Band minimum with Rashba spin–orbit coupling, in a rectangular lattice with plane group pm

A spin-½ particle in the infinite plane has H = p² + 1.5 p₁σy − 1.5 p₂σx + V, where p₁ and p₂ are the components of −i∇ along ∇x and across it (on the side of ∇y), and

V = −0.6 C₁ + 0.6 C₂ − 0.6 C₃
C₁ = cos y
C₂ = cos x cos y
C₃ = cos x sin y

The coordinates are the phases bᵢ·r of the cell's reciprocal basis, so ∇² = ∂x² + 1.5∂y², with energies in units of ħ²b₁²/2m. Reciprocal vectors G = (h, j) have integer entries, and |G|² = h² + 1.5j². Bound its least energy E₁ over all Bloch vectors.

Bounds are rounded outwards (lower ones down, upper ones up), and squared distances are rounded up. Percentages come from the printed numbers.

Term by term V ≥ −(0.6×1 + 0.6×1 + 0.6×1) = −1.8, and subdividing the cell proves V ≥ v = −1.35. First bound E₀, the least energy of p² + V, whose eigenfunction is positive and so fully symmetric.

function | t = p² | mean square
f₁ = 1 | 0 | 1
f₂ = cos x | 1 | 1/2
f₃ = cos y | 1.5 | 1/2
f₄ = cos x cos y | 2.5 | 1/4
f₅ = cos x sin y | 2.5 | 1/4
f₆ = cos 2y | 6 | 1/2
f₇ = cos x cos 2y | 7 | 1/4
f₈ = cos x sin 2y | 7 | 1/4

C₁f₁ = f₃
C₂f₁ = f₄
C₃f₁ = f₅
Vf₁ = −0.6 f₃ + 0.6 f₄ − 0.6 f₅
C₁f₃ = (1/2) f₁ + (1/2) f₆
C₂f₃ = (1/2) f₂ + (1/2) f₇
C₃f₃ = (1/2) f₈
Vf₃ = −0.3 f₁ + 0.3 f₂ − 0.3 f₆ + 0.3 f₇ − 0.3 f₈

Orthogonal to f₁ and f₃, p² + V ≥ t + v ≥ 1 − 1.35 = −0.35. So E = −0.42 is a lower bound if the Schur complement of p² + V − E on f₁ and f₃ is nonnegative. Each other function lowers that by at most the product of its couplings over t + v − E, which leaves [[a, b], [b, c]], with
a = 0.42 − 0.18/1.57 ≥ 0.3053
c = 0.96 − 0.045/0.07 − 0.045/5.07 − 0.045/6.07 ≥ 0.3008
b = −0.3
As a > 0 and ac ≥ b², E₀ ≥ −0.42. From above, f₁ + u f₃ has energy (−0.6 u + 0.75 u²)/(1 + 0.5 u²), and u = 0.37 gives E₀ ≤ −0.111. More functions give −0.1933 ≤ E₀ ≤ −0.1932.

Without V the least energy is min [p² − 1.5 |p|] = −0.5625, so E₁ ≥ −1.913. Multiplying the minimizing spinor plane wave by that eigenfunction gives E₁ ≤ E₀ − 0.5625 ≤ −0.755. Completing squares, H = (p₁ + 0.75σy)² + (p₂ − 0.75σx)² − 1.125 + V. A gauge field, even a matrix one, can't bring the kinetic energy below that of the spinor's modulus, so this diamagnetic inequality gives E₁ ≥ E₀ − 1.125 ≥ −1.319. Or give a share s of p² to the spin terms and the rest to V, and add the two parts' least energies. These rows include the best of s = 0.1, 0.2, …, 0.9:

s | spin part ≥ | lattice part ≥ | E₁ ≥
0.5 | −1.125 | −0.374 | −1.499
0.7 | −0.804 | −0.544 | −1.348
0.9 | −0.625 | −0.854 | −1.479

V's symmetries, with the spin turned to match, and time reversal leave 1/4 of the zone, a quadrilateral with corners Γ = (0, 0), X = (1/2, 0), Y = (0, 1/2) and S = (1/2, 1/2). Keep 82 spinor waves, and use H ≥ p² − 1.5 |p| − 1.35 on the rest, with |p| ≥ |G| − max |k|, in a Schur complement at energy 0.7, to get a lower matrix. Cut the domain into cells, and let μ be the lower matrix's least eigenvalue at k, which is at most the lowest band there. For any point c, μ − |k − c|² is concave in k, so its least value at the corners bounds the whole cell. With rounded entries, eight triangles give E₁ ≥ −0.978:

corners | μ there | c | squared distance to c | least difference
Γ, (0, 1/4), (1/4, 1/4) | −0.887, −0.911, −0.935 | (0.16, 0.16) | 0.064, 0.038, 0.021 | −0.956
Γ, X, (1/4, 1/4) | −0.887, −0.899, −0.935 | (0.26, 0.1) | 0.083, 0.073, 0.034 | −0.972
(0, 1/4), Y, (1/4, 1/4) | −0.911, −0.902, −0.935 | (0.15, 0.35) | 0.038, 0.057, 0.025 | −0.960
(1/4, 1/4), Y, (1/4, 1/2) | −0.935, −0.902, −0.942 | (0.2, 0.38) | 0.028, 0.062, 0.025 | −0.967
(1/4, 1/4), (1/4, 1/2), (3/8, 3/8) | −0.935, −0.942, −0.946 | (0.25, 0.38) | 0.026, 0.022, 0.016 | −0.964
(1/4, 1/4), X, (1/2, 1/4) | −0.935, −0.899, −0.929 | (0.36, 0.17) | 0.022, 0.063, 0.030 | −0.962
(1/4, 1/4), (1/2, 1/4), S | −0.935, −0.929, −0.942 | (0.38, 0.38) | 0.043, 0.040, 0.036 | −0.978
(3/8, 3/8), (1/4, 1/2), S | −0.946, −0.942, −0.942 | (0.38, 0.47) | 0.014, 0.019, 0.016 | −0.961

Ritz's value at (3/8, 1/2), found by the bisection below, gives E₁ ≤ −0.94823. The slack is the distance to the best upper bound, as a share of E₀ − E₁ ≈ 0.755. Now bisect the worst cell repeatedly, each half keeping its parent's bound if that is better. Here the corner values and distances aren't rounded.

method | E₁ ≥ | slack | time
diamagnetic | −1.319 | 49% | –
sharing, s = 0.7 | −1.348 | 53% | –
two triangles | −1.072 | 16% | 14 ms
eight triangles | −0.978 | 3.9% | 79 ms
30 triangles | −0.9508 | 0.34% | 0.3 s
120 triangles | −0.94862 | 0.052% | 1.3 s

So −0.94862 ≤ E₁ ≤ −0.94823. At Γ the band is at least −0.887, so the minimum isn't there. The spin terms gain between 1.34 and 1.35 times what they do without V. At other couplings:

spin–orbit terms times | E₀ − E₁ | without V | a near-best k
0.5 | [0.186, 0.187] | 0.141 | (0.34, 0.14)
1 | [0.754, 0.756] | 0.563 | (0.38, 0.50)
1.5 | [1.567, 1.568] | 1.266 | (0, 0.13)